Free energy of the spin-½ XY antiferromagnet in a field on the bow-tie lattice with two types of bond at T = 3

The infinite bow-tie lattice has sites A and B in each cell (x,y). With a bare letter meaning cell 0, the bonds of type 1 are the translates of A–A(1,0), A–B and A–B(−1,0); those of type 2 are the translates of A–B(0,−1) and A–B(−1,−1). Each site has Pauli matrices X, Y, Z, and H is the sum of XᵢXⱼ + YᵢYⱼ over bonds of type 1, (1/2) XᵢXⱼ + (1/2) YᵢYⱼ over bonds of type 2 and −Zᵢ over sites. Bound f = −T ln tr e^(−H/T) per site.

Bounds are rounded outwards (lower ones down, upper ones up). Gaps and their scale Δ come from the printed numbers, and Δ is rounded up.

Cover the lattice with copies of a tile of N sites. The product of their Gibbs states gives Nf ≤ −T ln tr e^(−H_tile/T) + ⟨cut bonds⟩ (Gibbs–Bogoliubov).

The tile 1 = A, 2 = B has these levels, with Sᶻ = ΣZᵢ/2.
Sᶻ = 0: on ↑↓, ↓↑, [0, 2; 2, 0] gives −2, 2
Sᶻ = ±1: 0
These are without the field, which adds −2 Sᶻ.
The trace is 2e^(2/3) + 2e^(−2/3) ≈ 4.9223, and the cut bonds average zero, so f ≤ −2.3906.

The tile 1 = A, 2 = B, 3 = A(1,0), 4 = B(1,0), repeated by (2,0) and (0,1), has these levels.
Sᶻ = 0: on ↑↑↓↓, ↑↓↑↓, ↑↓↓↑, ↓↑↑↓, ↓↑↓↑, ↓↓↑↑, [0, 2, 0, 2, 0, 0; 2, 0, 2, 2, 0, 0; 0, 2, 0, 0, 2, 2; 2, 2, 0, 0, 2, 0; 0, 0, 2, 2, 0, 2; 0, 0, 2, 0, 2, 0] gives −4, −2√2, 2 − 2√3, 0, 2√2, 2 + 2√3
Sᶻ = ±1: on ↑↑↑↓, ↑↑↓↑, ↑↓↑↑, ↓↑↑↑, [0, 2, 0, 0; 2, 0, 2, 2; 0, 2, 0, 2; 0, 2, 2, 0] gives −2.962, −2, 0.622, 4.340
Sᶻ = ±2: 0
These are without the field, which adds −2 Sᶻ.
With them unrounded, the trace is e^(1.65) + 3e^(4/3) + e^(0.94) + e^(0.49) + e^(0.46) + … ≈ 27.578, so f ≤ −2.4877.

These are the bounds from the tiles found to keep the most squared coupling, with times that leave out that search.
N | bonds kept | f ≤ | time
2 | 1 of 5 | −2.3906 | <0.01 s
4 | 4 of 10 | −2.4877 | <0.01 s
6 | 7 of 15 | −2.5197 | <0.01 s
8 | 10 of 20 | −2.5357 | 0.02 s
10 | 13 of 25 | −2.5452 | 0.08 s
12 | 16 of 30 | −2.5516 | 1 s

Now order the sites by y, then x, then letter. Give each a shield, a few earlier sites, and let h be its bonds to earlier sites plus its field. By strong subadditivity, f is at least the mean over sites of ⟨h⟩ − T[S(site and shield) − S(shield)]. Each term alone is at least −T ln λmax(R), where R is e^(−h/T) traced over the site.
A has the earlier neighbours B(−1,0), A(−1,0), B(0,−1), B(−1,−1), and R spans 2.112 to 3.870. Its shield then grows by B(1,−1).
B has the earlier neighbour A, and R has eigenvalues 2.321, 2.372. Its shield then grows by B(1,−1), B(0,−1), B(−1,0), B(2,−1).
So −(3/2) ln(3.870 × 2.372) gives f ≥ −3.33. The Markov entropy decomposition instead minimizes that mean over density matrices that agree wherever their images under H's symmetries overlap, with shields grown to k sites. Its gap to the best tiling's f ≤ −2.5516 is given relative to Δ = 0.572, the most that the best lower bound lets f lie below −T ln 2.
k | unknown averages | f ≥ | gap/Δ | time
1 | 132 | −2.7381 | 33% | 0.3 s
2 | 132 | −2.7092 | 28% | 0.2 s
3 | 132 | −2.6665 | 20% | 0.2 s
4 | 228 | −2.6609 | 19% | 0.3 s
5 | 905 | −2.6514 | 17% | 4 s

These are some uncertified averages in the density matrices that attain those bounds.
average | k = 1 | k = 2 | k = 5
⟨XX⟩ on A, A(1,0) | −0.140 | −0.196 | −0.182
⟨XX⟩ on A, B | −0.236 | −0.206 | −0.206
⟨XX⟩ on A, B(0,−1) | −0.221 | −0.185 | −0.119
⟨Z⟩ on A | 0.234 | 0.233 | 0.234
⟨Z⟩ on B | 0.247 | 0.260 | 0.270
⟨XX⟩ on B(−1,0), B(0,−1) | 0.400 | −0.045 | 0.019
⟨XX⟩ on B(−1,0), B(−1,−1) | 0.524 | 0.510 | 0.067
⟨XX⟩ on A(−1,0), B(0,−1) | −0.029 | 0.338 | 0.054
⟨XX⟩ on B(0,−1), B(−1,−1) | 0.428 | 0.049 | 0.054

With translations as the only lattice symmetry, k = 4 gives −2.6637. For comparison, the high-temperature series −T ln 2 − (9/4)T⁻¹ + (5/4)T⁻² + (105/32)T⁻³ is no bound. It is set beside the bounds on f here.
T | k = 4 ≥ | tiles ≤ | series
12 | −8.502 | −8.463 | −8.495
6 | −4.501 | −4.432 | −4.484
3 | −2.661 | −2.551 | −2.569
3/2 | −1.900 | −1.744 | −1.012
3/4 | −1.630 | −1.425 | 6.480